Levels of the one-dimensional well e^(−(x − 1)²) − 0.25e^(−(x + 1)²), from integrals of the potential

On the whole line, H = −d²/dx² − g v(x), with v = e^(−(x − 1)²) − 0.25e^(−(x + 1)²). Write its levels as −κ², with κ₁ > κ₂ > …. Bound κ₁ for g = 0.5, 1.5, 3.6, 6, 12 and 30, using only integrals of v and its derivatives. Relative errors are in brackets.

Bounds are rounded outwards (lower ones down, upper ones up). Percentages come from the printed numbers.

The Faddeev–Zakharov trace identities say that Σκ = I₁ + m₀, Σκ³ = I₃ − 3m₂, Σκ⁵ = I₅ + 5m₄ and Σκ⁷ = I₇ − 7m₆. The I are the Korteweg–de Vries integrals below, and mₙ = −∫₀^∞ kⁿ ln|t(k)| dk/π, where t is the transmission amplitude. Since |t| ≤ 1, the mₙ are moments of a positive measure, and dropping them gives bounds that alternate in direction.

Here v′ = (1 + x)e^(−(1 + x)²)/2 − 2(x − 1)e^(−(x − 1)²) and v″ = (2 − 8x + 4x²)e^(−(x − 1)²) + (−1/2 − 2x − x²)e^(−(1 + x)²). Over the whole line, and enclosed in interval arithmetic,
∫v ≈ 1.3293404
∫v² ≈ 1.2468375
∫v³ ≈ 0.9673411
∫v⁴ ≈ 0.8488954
∫v′² ≈ 1.5860727
∫vv′² ≈ 0.7159983
∫v″² ≈ 4.418983

I₁ = (1/4)∫gv ≈ 0.3323351g
I₃ = (3/16)∫g²v² ≈ 0.2337820g²
I₅ = (5/32)∫(g³v³ − g²v′²/2) ≈ 0.1511470g³ − 0.1239119g²
I₇ = (35/256)∫(g⁴v⁴ − 2g³vv′² + g²v″²/5) ≈ 0.1160599g⁴ − 0.1957808g³ + 0.1208316g²

For g ≤ 3.6 there is exactly one level: I₁ > 0 requires one, a wall at x = 1.2 removes at most one, and a validated node count finds none on either side of it. So κ₁ lies above I₁ and I₅^(1/5) (if I₅ > 0), and below I₃^(1/3) and I₇^(1/7). Cauchy–Schwarz does better: m₂² ≤ m₀m₄ raises the lower bound, and m₄² ≤ m₂m₆ lowers the upper one. Errors are measured from the middle of the node count's interval.
- g = 0.5: the four integrals are about 0.166168, 0.0584455, −0.0120846 and 0.0129890. So κ₁ is above 0.166 (47%), and below 0.389 (24%) and 0.538 (71%). Cauchy–Schwarz leaves 0.246 (22%) to 0.341 (8.7%), and node counting gives 0.3138 < κ₁ < 0.3139.
- g = 1.5: the four integrals are about 0.498503, 0.526010, 0.231319 and 0.198664. So κ₁ is above 0.498 (35%) and 0.746 (3.1%), and below 0.808 (4.9%) and 0.794 (3.1%). Cauchy–Schwarz leaves 0.757 (1.7%) to 0.7747 (0.58%), and node counting gives 0.77020 < κ₁ < 0.77021.
- g = 3.6: the four integrals are about 1.19641, 3.02981, 5.44602 and 11.9252. So κ₁ is above 1.19 (16%) and 1.403 (0.98%), and below 1.448 (2.2%) and 1.4249 (0.57%). Cauchy–Schwarz leaves 1.4102 (0.47%) to 1.4181 (0.089%), and node counting gives 1.41684 < κ₁ < 1.41685.

With any number of levels, κ₁³ ≤ I₃, κ₁⁷ ≤ I₇ and κ₁² ≥ I₅/I₃. If κ₁³ has to exceed I₃/2, then κ₁⁵ + (I₃ − κ₁³)^(5/3) ≥ I₅ is stronger.
- g = 6: the four integrals are about 1.99401, 8.41615, 28.1869 and 112.475. So κ₁ is below 2.035 (3.9%) and 1.9634 (0.22%), and above 1.83 (6.6%) and 1.930 (1.5%). As I₁ exceeds the best upper bound, there are at least two levels. Node counting gives 1.95904 < κ₁ < 1.95905, and numerically κ ≈ 1.959 and 0.6959, whose cubes make up 93% of I₃.
- g = 12: the four integrals are about 3.98802, 33.6646, 243.339 and 2085.71. So κ₁ is below 3.23 (9.0%) and 2.980 (0.56%), and above 2.68 (9.6%) and 2.883 (2.7%). As I₁ exceeds the best upper bound, there are at least two levels. Node counting gives 2.9634 < κ₁ < 2.9635, and numerically κ ≈ 2.963, 1.810 and 0.07107, whose cubes make up 95% of I₃.
- g = 30: the four integrals are about 9.97005, 210.404, 3969.45 and 88831.2. So κ₁ is below 5.95 (20%) and 5.10 (2.7%), and above 4.34 (13%). As I₁ exceeds the best upper bound, there are at least two levels. Node counting gives 4.965 < κ₁ < 4.966, and numerically κ ≈ 4.966, 3.875, 2.649 and 1.076, whose cubes make up 95% of I₃.